A lower bound worked in full for performic acid (HOOCHO), (4e, 4o)

The model geometry is planar Cs, with these bond lengths in Å: O1–O2 1.40; C–O2 1.32; C–O3 1.20; O1–H1 0.99; C–H2 1.10. Angles: O1–O2–C 113°, O3–C–O2 125°, H2–C–O2 108°, H1–O1–O2 103°. Dihedrals: O1–O2–C–O3 0°, H1–O1–O2–C 0°. H is the Coulomb Hamiltonian of 4 electrons in the 4 natural orbitals of a ¹A′ CASSCF/def2-SVP solution, with 14 inner orbitals (12 a′, 2 a″) kept full.

Orbitals (Cs labels; main atomic weights):
1 (a′): σ(O1–O2); O2 2p 49%, O1 2p 47%
2 (a″): π(C–O3); O3 2p 70%, C 2p 25%
3 (a″): π*(C–O); C 2p 59%, O3 2p 28%
4 (a′): σ*(O1–O2); O1 2p 46%, O2 2p 38%

With E_pq = Σ_σ a†_pσ a_qσ, and leaving out the constant energy of the nuclei and inner orbitals, H = Σ h_pq E_pq + ½ Σ (pq|rs)(E_pq E_rs − δ_qr E_ps). The integrals below, rounded to whole millihartrees (mEh), define this finite model, whose lower bounds say nothing about the continuum. Those not related to them by permutation symmetry are zero.
h₁₁ = −1947, h₂₂ = −1657, h₃₃ = −1205, h₄₄ = −1301, h₁₄ = 84, h₂₃ = 65
(11|11) = 674, (22|22) = 598, (33|33) = 573, (44|44) = 788, (11|22) = 252, (11|33) = 283, (11|44) = 710, (22|33) = 557, (22|44) = 251, (33|44) = 283
(12|12) = 1, (13|13) = 2, (14|14) = 236, (23|23) = 172, (24|24) = 1, (34|34) = 3
(11|14) = −20, (11|23) = 41, (12|13) = 2, (12|24) = −1, (12|34) = −2, (13|24) = −2, (13|34) = −2, (14|22) = −30, (14|23) = −24, (14|33) = −49, (14|44) = −3, (22|23) = −135, (23|33) = −75, (23|44) = 43, (24|34) = 2

Enclose its lowest singlet energy E by a trial state and a certificate short enough to check.

Energy bounds are rounded outwards (lower ones down, upper ones up), and floors on eigenvalues and the certificate's constant are rounded down. Gaps come from the printed energies.

The determinant Φ with occupations |2200⟩ has E₀ = 2h₁₁ + 2h₂₂ + (11|11) + (22|22) + 4(11|22) − 2(12|12) = −4930. These orthogonal functions have its spin:
E₄₁²Φ/2, with coupling to Φ (14|14) = 236, lies −2h₁₁ + 2h₄₄ − (11|11) + (44|44) − 4(11|22) + 4(22|44) + 2(12|12) − 2(24|24) = 1402 above it
E₃₂²Φ/2, with coupling to Φ (23|23) = 172, lies −2h₂₂ + 2h₃₃ − (22|22) + (33|33) − 4(11|22) + 4(11|33) + 2(12|12) − 2(13|13) = 1001 above it
E₃₁²E₄₂²Φ/4, with coupling to Φ 0
On Φ and these, H − E₀ has the lower triangle [0; 236, 1402; 172, 0, 1001; 0, 172, 236, 2405]. The coefficients 1, −0.16, −0.17, 0.03 give E ≤ −4930 − 71.0738/1.0554 ≤ −4997.34. Full CI, which is numerically exact, gives E ≤ −4998.062, so the correlation energy E₀ − E is 68.062 mEh.

On 4 electrons, H is a sum over pairs of K = (h + h′)/3 + v, where h and h′ act on the pair's two electrons and v is their repulsion. A singlet has on average 3 singlet and 3 triplet pairs. Each costs at least K's lowest eigenvalue for its spin (the D condition). The normalized pair 11 has 2×(−1947)/3 + 674 = −624.0, and 12 has (−1947 − 1657)/3 + 252 ± 1. Here are K's blocks, as rounded lower triangles, each with a floor on its eigenvalues that was proved by exact elimination.
Singlet 11, 14, 22, 23, 33, 44: [−624.0; 11.3, −136.7; 1.0, −1.4, −506.7; 2.8, −4.0, −160.3, −225.0; 2.0, −2.8, 172.0, −75.4, −230.3; 236.0, 35.4, 1.0, 2.8, 3.0, −79.3] ≥ −712.1
Singlet 12, 13, 24, 34: [−948.3; 64.7, −765.7; −3.0, −26.0, −734.0; −26.0, −23.0, 66.7, −549.3] ≥ −970.0
Triplet 12, 13, 24, 34: [−950.3; 60.7, −769.7; 1.0, 22.0, −736.0; 22.0, 19.0, 62.7, −555.3] ≥ −969.7
Triplet 14: at least −608.7
Triplet 23: −569.0
So E ≥ −3×970.0 − 3×969.7 = −5819.1, a gap of 1206% of the correlation energy.

Holes give the Q condition. The full shell has the Fock elements F₁₁ = −1947 + 674 + 2×252 − 1 + 2×283 − 2 + 2×710 − 236 = 978, F₂₂ = −1657 + 598 + 2×252 − 1 + 2×557 − 172 + 2×251 − 1 = 887, F₃₃ = −1205 + 573 + 2×283 − 2 + 2×557 − 172 + 2×283 − 3 = 1437, F₄₄ = −1301 + 788 + 2×710 − 236 + 2×251 − 1 + 2×283 − 3 = 1735, F₁₄ = −94 and F₂₃ = 19, and the energy tr(h + F) = −1073. Its 4 holes have −F for h and the same repulsion, and form 3 singlet and 3 triplet pairs.
Singlet 11, 14, 22, 23, 33, 44: [22.0; 16.0, 41.7; 1.0, −1.4, 6.7; 2.8, −4.0, −199.9, −45.7; 2.0, −2.8, 172.0, −115.0, −385.0; 236.0, 40.1, 1.0, 2.8, 3.0, −368.7] ≥ −481.6
Singlet 12, 13, 24, 34: [−368.7; 36.7, −520.0; 0.3, −26.0, −622.0; −26.0, −19.7, 38.7, −771.3] ≥ −782.8
Triplet 12, 13, 24, 34: [−370.7; 32.7, −524.0; −2.3, 22.0, −624.0; 22.0, 15.7, 34.7, −777.3] ≥ −786.3
Triplet 14: at least −430.4
Triplet 23: at least −389.7
So E ≥ −1073 − 3×782.8 − 3×786.3 = −5780.3, a gap of 1149%.

Subtracting squares first does better. Let γ_pq = ⟨E_pq⟩ and Γ_pq,rs = Σ_στ ⟨a†_pσ a†_qτ a_sτ a_rσ⟩ = Γ_qp,sr = Γ_rs,pq in a real state, so that ⟨H⟩ = Σ h_pq γ_pq + ½ Σ (pr|qs) Γ_pq,rs. ‖B‖² is ⟨B†B⟩ summed over any spin components, P†_pq = a†_p↑a†_q↓ + a†_q↑a†_p↓ (one term if p = q), and σ_pq = a†_p σ a_q with Pauli's matrices.
s₁ = ‖P†₂₂ − 0.29P†₂₃ + 0.16P†₃₃‖² = 1.1938 − 1.0841γ₂₂ − 0.1097γ₃₃ + 0.6728γ₂₃ + 0.5Γ₂₂,₂₂ + 0.0841Γ₂₃,₂₃ + 0.0841Γ₂₃,₃₂ + 0.0128Γ₃₃,₃₃ − 0.58Γ₂₂,₂₃ + 0.16Γ₂₂,₃₃ − 0.0928Γ₂₃,₃₃
s₂ = ‖P†₁₁ + 0.16P†₄₄ − 0.02P†₃₃‖² = 1.026 − γ₁₁ − 0.0004γ₃₃ − 0.0256γ₄₄ + 0.5Γ₁₁,₁₁ + 0.0002Γ₃₃,₃₃ + 0.0128Γ₄₄,₄₄ − 0.02Γ₁₁,₃₃ + 0.16Γ₁₁,₄₄ − 0.0032Γ₃₃,₄₄
s₃ = ‖P†₁₄ + 0.09P†₁₁‖² = 2.0081 − 1.0081γ₁₁ − γ₄₄ − 0.18γ₁₄ + 0.00405Γ₁₁,₁₁ + Γ₁₄,₁₄ + Γ₁₄,₄₁ + 0.18Γ₁₁,₁₄
s₄ = ‖E₁₄ + 0.17E₄₁ − 0.06E₂₃ − 0.06E₃₂‖² = 0.0289γ₁₁ + 0.0036γ₂₂ + 0.0036γ₃₃ + γ₄₄ + 1.0289Γ₁₄,₄₁ + 0.0072Γ₂₃,₃₂ + 0.34Γ₁₁,₄₄ − 0.1404Γ₁₂,₄₃ − 0.1404Γ₁₃,₄₂ + 0.0072Γ₂₂,₃₃
s₅ = ‖E₁₄ − 0.21E₃₃ + 0.17E₄₁‖² = 0.0289γ₁₁ + 0.0441γ₃₃ + γ₄₄ + 1.0289Γ₁₄,₄₁ + 0.0441Γ₃₃,₃₃ + 0.34Γ₁₁,₄₄ − 0.4914Γ₁₃,₄₃
s₆ = ‖σ₁₄ − 0.16σ₄₁ + 0.03σ₃₂‖² = 0.0768γ₁₁ + 0.0027γ₂₂ + 3γ₄₄ − 2.0512Γ₁₄,₁₄ − 1.0256Γ₁₄,₄₁ − 0.0018Γ₂₃,₂₃ − 0.0009Γ₂₃,₃₂ + 0.96Γ₁₁,₄₄ − 0.12Γ₁₂,₃₄ − 0.06Γ₁₂,₄₃ + 0.0192Γ₁₃,₂₄ + 0.0096Γ₁₃,₄₂
s₇ = ‖E₁₃ + 0.85E₁₂‖² = 0.7225γ₂₂ + γ₃₃ + 1.7γ₂₃ + 0.7225Γ₁₂,₂₁ + Γ₁₃,₃₁ + 1.7Γ₁₂,₃₁

In ⟨H⟩ − 549.7s₁ − 196s₂ − 47.2s₃ − 324s₄ − 66s₅ − 20s₆ − 1.8s₇, these coefficients change:
constant: −1.1938×549.7 − 1.026×196 − 2.0081×47.2 ≥ −952.12
γ₁₁: −1947 + 196 + 1.0081×47.2 − 0.0289×324 − 0.0289×66 − 0.0768×20 ≈ −1716.22
γ₂₂: −1657 + 1.0841×549.7 − 0.0036×324 − 0.0027×20 − 0.7225×1.8 ≈ −1063.59
γ₃₃: −1205 + 0.1097×549.7 + 0.0004×196 − 0.0036×324 − 0.0441×66 − 1.8 ≈ −1150.5
γ₄₄: −1301 + 0.0256×196 + 47.2 − 324 − 66 − 3×20 ≈ −1698.78
γ₁₄: 168 + 0.18×47.2 ≈ 176.5
γ₂₃: 130 − 0.6728×549.7 − 1.7×1.8 ≈ −242.9
Γ₁₁,₁₁: 337 − 0.5×196 − 0.00405×47.2 ≈ 238.81
Γ₁₂,₂₁: 1 − 0.7225×1.8 ≈ −0.3
Γ₁₃,₃₁: 2 − 1.8 = 0.2
Γ₁₄,₁₄: 710 − 47.2 + 2.0512×20 ≈ 703.82
Γ₁₄,₄₁: 236 − 47.2 − 1.0289×324 − 1.0289×66 + 1.0256×20 ≈ −191.96
Γ₂₂,₂₂: 299 − 0.5×549.7 = 24.15
Γ₂₃,₂₃: 557 − 0.0841×549.7 + 0.0018×20 ≈ 510.81
Γ₂₃,₃₂: 172 − 0.0841×549.7 − 0.0072×324 + 0.0009×20 ≈ 123.46
Γ₃₃,₃₃: 286.5 − 0.0128×549.7 − 0.0002×196 − 0.0441×66 ≈ 276.51
Γ₄₄,₄₄: 394 − 0.0128×196 ≈ 391.49
Γ₁₁,₁₄: −40 − 0.18×47.2 ≈ −48.5
Γ₁₁,₃₃: 2 + 0.02×196 = 5.92
Γ₁₁,₄₄: 236 − 0.16×196 − 0.34×324 − 0.34×66 − 0.96×20 = 52.84
Γ₁₂,₃₁: 4 − 1.7×1.8 = 0.94
Γ₁₂,₃₄: −4 + 0.12×20 = −1.6
Γ₁₂,₄₃: −48 + 0.1404×324 + 0.06×20 ≈ −1.31
Γ₁₃,₂₄: −4 − 0.0192×20 ≈ −4.38
Γ₁₃,₄₂: −48 + 0.1404×324 − 0.0096×20 ≈ −2.7
Γ₁₃,₄₃: −98 + 0.4914×66 ≈ −65.57
Γ₂₂,₂₃: −270 + 0.58×549.7 ≈ 48.83
Γ₂₂,₃₃: 172 − 0.16×549.7 − 0.0072×324 ≈ 81.72
Γ₂₃,₃₃: −150 + 0.0928×549.7 ≈ −98.99
Γ₃₃,₄₄: 3 + 0.0032×196 ≈ 3.63
Sharing each, unrounded, among its equal moments gives new integrals, and a new K.
Singlet 11, 14, 22, 23, 33, 44: [−666.53; 7.31, −626.47; 1.00, −1.41, −660.76; 2.83, −4.00, −22.73, −103.77; 5.92, −2.83, 81.72, −127.25, −213.97; 52.84, 37.36, 1.00, 2.83, 3.63, −349.54] ≥ −675.33
Singlet 12, 13, 24, 34: [−674.91; 0.99, −672.37; −1.58, −3.54, −668.79; −1.46, −5.37, 4.52, −663.76] ≥ −675.32
Triplet 12, 13, 24, 34: [−674.30; 0.05, −672.77; −0.42, −0.84, −670.79; −0.14, 1.37, 0.52, −669.76] ≥ −674.36
Triplet 14: at least −242.56
Triplet 23: at least −350.68
So E ≥ −952.12 − 3×675.33 − 3×674.36 = −5001.19, a gap of 4.6%, and with the short trial state −5001.19 ≤ E ≤ −4997.34.

What each square buys, with the weights optimized afresh each time:
square | E ≥ with those up to it | E ≥ with all but it
s₁ | −5184.1 | −5288
s₂ | −5108.5 | −5175.8
s₃ | −5044.3 | −5025.5
s₄ | −5010.4 | −5036.1
s₅ | −5006.5 | −5007.9
s₆ | −5003.2 | −5004.2
s₇ | −5001.2 | −5003.2

A semidefinite program over all squares of aa, a†a† and a†a (DQG) certifies −4998.249 (a gap of 0.27%, in 0.03 s). Adding T1 and T2′, the sums of two squares of cubic operators whose three-electron terms cancel, gives −4998.069 (a gap of 0.010%, in 0.08 s).